Casimir bounds for spins 1/2 on a polyhedron of 2 triangles, 6 quadrilaterals, 2 pentagons and 2 hexagons

All 16 sites have spin s = 1/2. H = Σ J Sᵢ·Sⱼ over 26 bonds:
J = 1 on the path 1–2–…–16, 1–4, 1–6, 2–9, 3–11, 5–13, 7–14, 8–15, 10–15, 10–16, 12–16, 14–16
Bound E₀, the lowest of its 65,536 energies, by splitting H into solvable pieces.

Bounds are rounded outwards (lower ones down, upper ones up). Gaps, the slack and its shares come from the printed numbers.

If H is a sum of pieces, E₀ is at least the sum of their lowest eigenvalues. S(A) sums the spins on the sites A, so S(A)² = Σ s(s+1) + 2Σ Sᵢ·Sⱼ. Two such spins of sizes a and b, coupled to c (written a ⊗ b → c), have S(A)·S(B) = [c(c+1) − a(a+1) − b(b+1)]/2. Images are under the 4 symmetries generated by (1 4)(2 3)(5 6)(7 13)(8 12)(9 11)(15 16) and (1 4)(2 5)(3 6)(7 11)(8 12)(9 13)(10 14)(15 16).

Minimizing each bond, E₀ ≥ −26×(1/2)×(1/2 + 1) = −19.5. That would need S₁₀·S(9,11,15,16) = −4×0.75 = −3, below its minimum −1.5.

A star is a site with some of its neighbours. A linear program shares the couplings among stars:
  0.5 S₁₀·S(9,11,15,16) ≥ −0.5×(1/2)×(2 + 1) = −0.75; likewise S₁₄·S(7,13,15,16)
  0.5 S₁₅·S(8,10,14,16) ≥ −0.5×(1/2)×(2 + 1) = −0.75; likewise S₁₆·S(10,12,14,15)
  0.5 S₁·S(2,4,6) ≥ −0.5×(1/2)×(3/2 + 1) = −0.625; likewise S₄·S(1,3,5)
  0.5 S₂·S(1,3,9) ≥ −0.5×(1/2)×(3/2 + 1) = −0.625; likewise S₃·S(2,4,11), S₅·S(4,6,13) and S₆·S(1,5,7)
  0.5 S₇·S(6,8,14) ≥ −0.5×(1/2)×(3/2 + 1) = −0.625; likewise S₉·S(2,8,10), S₁₁·S(3,10,12) and S₁₃·S(5,12,14)
  0.5 S₈·S(7,9,15) ≥ −0.5×(1/2)×(3/2 + 1) = −0.625; likewise S₁₂·S(11,13,16)
Pairs in several pieces get their full J: 2×0.5 = 1 on 1–2, 1–4, 2–3, 2–9, 7–8, 7–14, 8–15, 10–15, 15–16 (and pairs equivalent by symmetry). So E₀ ≥ −2×0.75 − 2×0.75 − 2×0.625 − 4×0.625 − 4×0.625 − 2×0.625 = −10.5. Triangles such as S(10,15,16)² gain nothing. Bicliques such as S(1,3)·S(2,4) gain nothing.

Any state's mean energy bounds E₀ from above. A collinear state with 2, 4, 6, 8, 10, 12, 14 down frustrates 3–11, 5–13, 15–16 and gives −23×0.25 + 3×0.25 = −5. In a coupled state Sᵢ acts as gᵢS(A) (projection theorem), with g = 1 at first. Joining A to B adds the energy K times the product S(A)·S(B), where K = Σ J gᵢgⱼ over the bonds between them:
  Align S(1,3) to 1: g = 1/2.
  Align S(4,6) to 1: g = 1/2.
  Align S(7,9,15) to 3/2: g = 1/3.
  Align S(10,14) to 1: g = 1/2.
  Align S(11,13,16) to 3/2: g = 1/3.
  S(1,3) with S₂, 1 ⊗ 1/2 → 1/2: product (0.75 − 2 − 0.75)/2 = −1, K = 2×1×(1/2) = 1, energy −1; g scales by (2 − 1)/0.75 = 4/3 and −1/3.
  S(1,2,3) with S₅, 1/2 ⊗ 1/2 → 1: product (2 − 0.75 − 0.75)/2 = 0.25, K = 0, energy 0; g scales by 1/2 and 1/2.
  S(1,2,3,5) with S(4,6), 1 ⊗ 1 → 0: product (0 − 2 − 2)/2 = −2, K = 3×1×(1/3)×(1/2) + 2×1×(1/2)×(1/2) = 1, energy −2.
  S(11,13,16) with S₁₂, 3/2 ⊗ 1/2 → 1: product (2 − 3.75 − 0.75)/2 = −1.25, K = 3×1×(1/3) = 1, energy −1.25; g scales by (3.75 − 1.25)/2 = 5/4 and −1/4.
  S(7,9,15) with S₈, 3/2 ⊗ 1/2 → 1: product (2 − 3.75 − 0.75)/2 = −1.25, K = 3×1×(1/3) = 1, energy −1.25; g scales by (3.75 − 1.25)/2 = 5/4 and −1/4.
  S(7,8,9,15) with S(11,12,13,16), 1 ⊗ 1 → 2: product (6 − 2 − 2)/2 = 1, K = 1×(5/12)×(5/12) = 25/144, energy 25/144; g scales by 1/2 and 1/2.
  S(7,8,9,11,12,13,15,16) with S(10,14), 2 ⊗ 1 → 1: product (2 − 6 − 2)/2 = −3, K = 8×1×(5/24)×(1/2) = 5/6, energy −2.5.
So E₀ ≤ −1 − 2 − 2×1.25 + 25/144 − 2.5 = −1127/144, with S = 1 carried by S(7…16).

method | certified E₀ | relative gap to −8.7252
26 bonds | ≥ −19.5000 | 123%
+ 92 stars | ≥ −10.5000 | 20%
+ 2 triangles | ≥ −10.5000 | 20%
+ 7 bicliques | ≥ −10.5000 | 20%
+ mixtures of S(A)², S(B)², S(A)·S(B) on pairs, ≤ 6 connected sites, stars or bicliques (0.4 s) | ≥ −10.0403 | 15%
SDP, ⟨O†O⟩ ≥ 0 for O linear in the spins (39 moments, <0.1 s) | ≥ −16.4763 | 89%
SDP, O quadratic (1480 moments, 2 s) | ≥ −8.9693 | 2.8%
collinear | ≤ −5.0000 | 43%
coupled | ≤ −7.8263 | 10%
matrix-product state (66 multiplets kept, S = 0, 0.7 s) | ≤ −8.7252 | 0

Uncertified ⟨Sᵢ·Sⱼ⟩, averaged over images, in the matrix-product state (coupled state in brackets): −0.395 (−0.417) on 1–2, −0.359 (−0.333) on 1–4, −0.266 (−0.500) on 2–3, −0.391 (0.000) on 2–9, −0.393 (−0.417) on 7–8, −0.252 (−0.313) on 7–14, −0.389 (−0.417) on 8–15, −0.375 (−0.313) on 10–15, 0.164 (0.174) on 15–16. The last split's slack, −8.7252 + 10.5 = 1.7748, divides among its pieces by how far their means in that state (from unrounded correlations) exceed their minima:
piece | mean | minimum | share with images
0.5 S₁₅·S(8,10,14,16) | −0.488 | −0.75 | 30%
0.5 S₇·S(6,8,14) | −0.517 | −0.625 | 24%
0.5 S₂·S(1,3,9) | −0.526 | −0.625 | 22%
0.5 S₁₀·S(9,11,15,16) | −0.627 | −0.75 | 14%
0.5 S₁·S(2,4,6) | −0.574 | −0.625 | 6%
0.5 S₈·S(7,9,15) | −0.587 | −0.625 | 4%